Consistent marginals for the spin-3/2 XYZ chain

Each site n ∈ ℤ has a spin Sₙ of length 3/2 (ħ = 1), and

H = Σₙ [−SˣₙSˣₙ₊₁ − 0.5 SʸₙSʸₙ₊₁ − 0.2 SᶻₙSᶻₙ₊₁].

Bound the ground-state energy per site, e, by requiring a cluster's density matrix to look translation invariant.

Gaps and percentages come from the printed, rounded numbers, unless stated otherwise.

On S₁S₂S₃, sharing each term equally among its copies gives

K = −(1/2) (Sˣ₁Sˣ₂ + Sˣ₂Sˣ₃) − (1/4) (Sʸ₁Sʸ₂ + Sʸ₂Sʸ₃) − (1/10) (Sᶻ₁Sᶻ₂ + Sᶻ₂Sᶻ₃),

whose translates add up to H. The sectors of K begin at −2.26664 for even parity of the number of steps down from all spins up and −2.26664 for odd. So e ≥ −2.26664 (bounds are verified and rounded outwards). Averaged over translations, the true state has the same reduced density matrix (marginal) on S₁S₂ and S₂S₃, and minimizing ⟨K⟩ under that condition raises the bound to −2.26383. To see what matters, each row below requires one more operator to have the same mean on all its copies in the cluster. Each was picked for its gain and simplicity, from up to 13 tried at that step.

operator | copies' means in the previous optimal density matrix | e ≥ | part of the full gain so far
(Sˣₙ)² | 2.237, 2.228, 2.237 | −2.26396 | 95%
(Sᶻₙ)² | 0.725, 0.740, 0.725 | −2.26385 | 99%

The multipliers of these conditions add terms that cancel between translates. Rounded, they give the certificate

K′ = −0.5 Sˣ₁Sˣ₂ − 0.5 Sˣ₂Sˣ₃ − 0.25 Sʸ₁Sʸ₂ − 0.25 Sʸ₂Sʸ₃ − 0.1 Sᶻ₁Sᶻ₂ − 0.1 Sᶻ₂Sᶻ₃ + 0.25 (Sˣ₁)² − 0.5 (Sˣ₂)² + 0.25 (Sˣ₃)².

The multiplier of (Sᶻₙ)² rounds to zero. The sectors of K′ begin at −2.26399 for even parity and −2.26399 for odd. So e ≥ −2.26399. The last row's −2.26385 uses the multipliers before rounding, and the full −2.26383 uses all the conditions, in separate certificates.

On S₁…S₄, equal shares give −2.26463, and equal marginals on S₁S₂S₃ and S₂S₃S₄ give −2.26167.

operator | copies' means in the previous optimal density matrix | e ≥ | part of the full gain so far | lost if only this row is dropped (from unrounded values)
SˣₙSˣₙ₊₁ | 2.234, 2.227, 2.234 | −2.26279 | 62% | 88%
(Sᶻₙ)² | 0.687, 0.741, 0.741, 0.687 | −2.26189 | 93% | 23%
SʸₙSʸₙ₊₁ | 0.092, 0.072, 0.092 | −2.26168 | 99.7% | 7%

Rounded, the multipliers of these conditions give

K″ = −0.04 Sˣ₁Sˣ₂ − 0.9 Sˣ₂Sˣ₃ − 0.06 Sˣ₃Sˣ₄ − 0.16 Sʸ₁Sʸ₂ − 0.18 Sʸ₂Sʸ₃ − 0.16 Sʸ₃Sʸ₄ − 0.07 Sᶻ₁Sᶻ₂ − 0.06 Sᶻ₂Sᶻ₃ − 0.07 Sᶻ₃Sᶻ₄ − 0.01 (Sᶻ₁)² + 0.01 (Sᶻ₂)² + 0.01 (Sᶻ₃)² − 0.01 (Sᶻ₄)².

The sectors of K″ begin at −2.261692 for even parity and −2.261682 for odd. So e ≥ −2.26170. The last row's −2.26168 uses the multipliers before rounding, and the full −2.26167 uses all the conditions, in separate certificates.

Matrix-product states of bond dimension χ give e ≤ −2.26111 (χ = 2) and −2.26115 (χ = 4 to 32). The best product state found has −2.25000, so the correlation energy is about 0.01115. The table's three lower bounds impose no condition, equal means for the terms of H, and equal marginals. The gap from the third to −2.26115 is given relative to the correlation energy.

cluster | states | no condition | terms of H | marginals | gap | time
S₁S₂ | 16 | −2.285 | −2.285 | −2.285 | 214% | 0.02 s
S₁S₂S₃ | 64 | −2.26664 | −2.26664 | −2.26383 | 24% | 0.04 s
S₁…S₄ | 256 | −2.26463 | −2.26168 | −2.26167 | 4.7% | 0.5 s

Hence −2.26167 ≤ e ≤ −2.26115. The lower bound comes from the marginals on S₁…S₄, by a separate certificate that is not printed. On S₁…S₄, operators outside H close 2% of the gap left at −2.26168.

uncertified mean | optimum on 3 spins | on 4 | trial state
SˣₙSˣₙ₊₁ | 2.230 | 2.235 | 2.236
SʸₙSʸₙ₊₁ | 0.102 | 0.084 | 0.078
SᶻₙSᶻₙ₊₁ | −0.085 | −0.074 | −0.072
(Sˣₙ)² | 2.234 | 2.238 | 2.240
(Sᶻₙ)² | 0.735 | 0.737 | 0.737

The optimum has entropy 1.00 bits on S₁S₂S₃ but 1.07 on S₁S₂, a drop that no translation-invariant state can have. On S₁…S₄ the drop is 1.1 bits.

With coefficient g on O = SᶻₙSᶻₙ₊₁, equal marginals within S₁S₂S₃ and freshly optimized trial states with χ ≤ 16 give:

g | e ≥ | e ≤ | product state | gap | ⟨O⟩ at the optimum | in the trial state
−0.1 | −2.2734 | −2.2693 | −2.2500 | 21% | −0.106 | −0.093
−0.2 | −2.26383 | −2.26115 | −2.25000 | 24% | −0.085 | −0.072
−0.3 | −2.2566 | −2.2550 | −2.2500 | 32% | −0.061 | −0.049
−0.4 | −2.25174 | −2.25131 | −2.25000 | 33% | −0.034 | −0.026
−0.6 | −2.25206 | −2.25144 | −2.25000 | 43% | 0.043 | 0.030